Temple and Schur bounds for Cu₅ as a 5-site fragment of the triangular lattice

All 5 sites are Cu²⁺ (s = 1/2). H = Σ J Sᵢ·Sⱼ over 5 bonds (model values, cm⁻¹):
J = 20 on 1–3, 1–4, 3–4, 4–5
J = 18 on 2–3
Bound E(S), the lowest energy of total spin S, and find the ground state's spin.

Bounds are rounded outwards (lower ones down, upper ones up), and the terms of Schur's sum are rounded up. Errors and differences come from the printed numbers.

With S(…) summing spins, H is H₀ = 20 S₁·S₃ + 20 S(1,3,5)·S₄ plus V = 18 S₂·S₃. If S(1,3), S(1,3,5) and S(1,3,4,5) have spins a, b and c, H₀ has Kambe's levels ε = 10 a(a+1) − 10 b(b+1) + 10 c(c+1) − 22.5. Also 18 S₂·S₃ ≥ −18×(1/2)×(1/2 + 1) = −13.5.

By Weyl, a sector's nth level is at least its nth ε − 13.5; ρ is this bound for n = 2. Its first Kambe state has ⟨H⟩ = η ≥ E, where each bond of V adds J × projection factors × the dot product of the groups it joins. V's squared elements w to other states follow from 6j symbols, and only nonzero ones are listed. Temple gives E ≥ η − Σw/(ρ − η) if η < ρ. The Schur complement gives E ≥ L if L < ρ and Σ w/(ε − 13.5 − L) ≤ η − L.

S = 1/2, 5 multiplets: (a, b, c) = (0, 1/2, 0) at ε = −30, (1, 3/2, 1) at −20, (1, 1/2, 0) at −10, (0, 1/2, 1) at −10, …
  η = −30 + 0 = −30, and ρ = −33.5.
  To (1, 3/2, 1) at −20: w = 18²×1/8 = 40.5
  To (1, 1/2, 1) at 10: w = 18²×1/16 = 20.25
  Temple fails, as η ≥ ρ.
  Schur: L = −38.57 works, as 40.5/5.07 + 20.25/35.07 ≤ 7.989 + 0.578 = 8.567 ≤ 8.57.

S = 3/2, 4 multiplets: (a, b, c) = (1, 3/2, 1) at ε = −20, (0, 1/2, 1) at −10, (1, 1/2, 1) at 10, (1, 3/2, 2) at 20.
  η = −20 + 18×(5/12)×(1/2) = −16.25, and ρ = −23.5.
  To (0, 1/2, 1) at −10: w = 18²×1/96 = 3.375
  To (1, 1/2, 1) at 10: w = 18²×1/288 = 1.125
  To (1, 3/2, 2) at 20: w = 18²×5/192 = 8.4375
  Temple fails, as η ≥ ρ.
  Schur: L = −23.96 works, as 3.375/0.46 + 1.125/20.46 + 8.4375/30.46 ≤ 7.337 + 0.055 + 0.278 = 7.67 ≤ 7.71.

Diagonalization certifies −36.114 ≤ E(1/2) ≤ −36.113. Errors from that upper end, relative to η − E ≈ −30 + 36.113 = 6.113, with Schur and Ritz keeping the lowest Kambe states exactly:
  Weyl: ≥ −43.5 (121%)
  1 state: ≥ −38.57 (40%), ≤ −30 (100%)
  2 states: ≥ −36.81 (11%), ≤ −35.23 (14%)
  4 states: ≥ −36.199 (1.4%), ≤ −35.77 (5.6%)
Second-order perturbation theory, −30 − 40.5/10 − 20.25/40 ≈ −34.56, is too high by 25% of η − E.

For other spins Weyl gives E(5/2) ≥ 6.5 from (1, 3/2, 2). So S = 1/2 is lowest, by between −23.96 + 36.113 = 12.153 and −16.25 + 36.114 = 19.864 cm⁻¹.